Eleven neutrons in the 0i13/2 shell with J = 0 and J = 12 pairing: bounds on the lowest I = 9/2 level

Eleven neutrons occupy one j = 13/2 orbit, a finite basis of 14 states, as in the simplest model of ¹⁹³Pb on a ¹⁸²Pb core. In MeV,
H = −n₀ − 0.25 n₁₂,
where n_J counts the pairs of angular momentum J = 0, 2, …, 12. Bound E, the lowest of the two levels with total spin I = 9/2.

Bounds are rounded outwards (lower ones down, upper ones up), and the certificate's collected terms down. Gaps and percentages come from the printed numbers.

⟨H⟩ depends only on the mean n_J ≥ 0, so minimizing it under any conditions that every state obeys bounds E from below. There are 11·10/2 = 55 pairs, so E ≥ 55·(−1) = −55. Written as a sum over pairs, I² fixes X = 6 n₂ + 20 n₄ + 42 n₆ + 72 n₈ + 110 n₁₀ + 156 n₁₂ at I(I + 1) + 11·9·j(j + 1) = 99/4 + 19305/4 = 4851. These sum rules give −31.678, at n₀ ≈ 23.90 and n₁₂ ≈ 31.10.

The square of the rank-k multipole operator (k = 2, …, 13) can't be negative. Recoupled into pairs, it is G_k = 11 + 2 Σ R_k(J) n_J ≥ 0, with R_k(J) = −14{13/2 13/2 J; 13/2 13/2 k} (a 6j symbol). The three holes form pairs too. In a channel of w = 2J + 1 states, reordering the operators counts h_J = n_J + w(1 − 2·11/14) ≥ 0 of them, so n₀ ≥ 4/7, n₂ ≥ 20/7, n₄ ≥ 36/7, n₆ ≥ 52/7, n₈ ≥ 68/7, n₁₀ ≥ 12 and n₁₂ ≥ 100/7. With v particles unpaired (the seniority), the quasi-spin Casimir gives n₀ = (11 − v)(5 − v)/28. Only v = 3 occurs here, so n₀ = 4/7.

Of these 20 inequalities the minimum violates twelve. Each step imposes the violated one that raises the bound most. Only the closest runners-up are named, and bounds come from the unrounded minima.
1. Imposing n₀ ≤ 4/7 gives E ≥ −8.113, at n₀ = 4/7, n₂ ≈ 24.27 and n₁₂ ≈ 30.16. In its place, G₁₃ (which was −37) would give −10.283, G₃ (which was −59) would give −13.243 and G₅ (which was −62) would give −15.577.
2. Imposing n₁₀ ≥ 12 gives E ≥ −6.033, at n₀ = 4/7, n₂ ≈ 20.59, n₁₀ = 12 and n₁₂ ≈ 21.84. In its place, G₃ (which was −43) would give −7.002, n₈ ≥ 68/7 would give −7.044 and G₁₃ (which was −22) would give −7.135.
3. Imposing n₈ ≥ 68/7 gives E ≥ −4.964, at n₀ = 4/7, n₂ ≈ 15.15, n₈ = 68/7, n₁₀ = 12 and n₁₂ ≈ 17.57. In its place, G₃ (which was −38) would give −5.045.
4. G₃ = 11 − (48620 n₀ + 31603 n₂ + 2105 n₄ − 19994 n₆ − 16654 n₈ + 10725 n₁₀ + 17303 n₁₂)/24310 is −21.0 there. Imposing G₃ ≥ 0 gives E ≥ −4.509, at n₀ = 4/7, n₄ ≈ 15.36, n₆ ≈ 1.61, n₈ = 68/7, n₁₀ = 12 and n₁₂ ≈ 15.75. In its place, n₆ ≥ 52/7 would give −4.518.
5. Imposing n₆ ≥ 52/7 gives E ≥ −4.392, at n₀ = 4/7, n₂ ≈ 4.602, n₄ ≈ 5.402, n₆ = 52/7, n₈ = 68/7, n₁₀ = 12 and n₁₂ ≈ 15.282. In its place, G₆ (which was −9.0) would give −4.416.
Now all 20 hold. For a certificate, subtract the conditions with rounded multipliers, collect terms, and give all 55 pairs the lowest coefficient:
H ≥ H − 0.9964 (4/7 − n₀) − 0.1643 h₁₀ − 0.07523 h₈ − 0.02014 G₃ − 0.0201 h₆ + 0.001746 (X − 4851)
≥ −6.40904 + 0.03668 n₀ + 0.03665 n₂ + 0.03666 n₄ + 0.03666 n₆ + 0.03668 n₈ + 0.03664 n₁₀ + 0.03671 n₁₂
≥ −6.40904 + 55·0.03664 ≥ −4.394. The unrounded certificate, which isn't printed, proves the stronger −4.392.
Leaving out one group at a time, the linear program falls to −5.680 without seniority, to −4.782 without the hole pairs and to −4.398 without the odd-rank G_k, and can spare the even-rank G_k.

Trial states in this sector bound E from above. The best I = 9/2 vector in 18 determinants (30 ms), with n_J ≈ 0.57, 3.14, 5.19, 9.17, 9.90, 12.74, 14.29, gives E ≤ −4.142. (A state of greatest G₂ does as well, to three decimals.) The best vector's excess of 0.252 MeV over −4.394 comes from the certificate's terms (multiplier times value in the unrounded state), led by 0.1643·0.743 for h₁₀ (48%), 0.02014·3.86 for G₃ (31%), 0.0201·1.74 for h₆ (14%) and 0.07523·0.188 for h₈ (6%).

For O of the form a†a†a† (T1) or a†a†a (T2), the three-body terms of O†O + OO† ≥ 0 cancel, which leaves 34 matrix conditions on the n_J, of size ≤ 7. Step 5 violates eight, above all T2 at rank 19/2. That one implies −122 n₀ − 110 n₂ + 19 n₄ + 68 n₆ + 40 n₈ − n₁₀ − 27 n₁₂ ≥ 0, where step 5 has −4.2, and this cut alone gives −4.392. With all 34, a minimum (uncertified) has n_J ≈ 0.57, 4.23, 5.81, 7.43, 9.71, 12.00, 15.24.
conditions | E ≥ | gap | time
sum rules | −31.678 | 2754% | <1 ms
linear program | −4.392 | 25% | 2 ms
+ T1 | −4.392 | 25% | 20 ms
+ T2 | −4.383 | 24% | 60 ms
Gaps to the upper bound are shares of the 1 MeV spread of the pair energies. So −4.383 ≤ E ≤ −4.142 MeV, with the lower bound from the T2 row, whose own certificate isn't printed.

Nearby spins have these numbers of levels, two lower bounds and upper bound.
I | levels | linear program | + T1, T2 | E ≤
3/2 | 1 | −4.36 | −4.34 | −4.14
5/2 | 1 | −4.37 | −4.35 | −4.14
7/2 | 1 | −4.38 | −4.37 | −4.14
9/2 | 2 | −4.40 | −4.39 | −4.14
11/2 | 2 | −4.42 | −4.41 | −4.39
13/2 | 2 | −5.29 | −5.29 | −5.16
15/2 | 2 | −4.46 | −4.46 | −4.39
17/2 | 2 | −4.49 | −4.49 | −4.39
The ground state lies at or below −5.16. Run on all 15 possible spins, listed or not, the linear program proves that it has I = 13/2, the least bound among the rest being −4.84 at I = 33/2.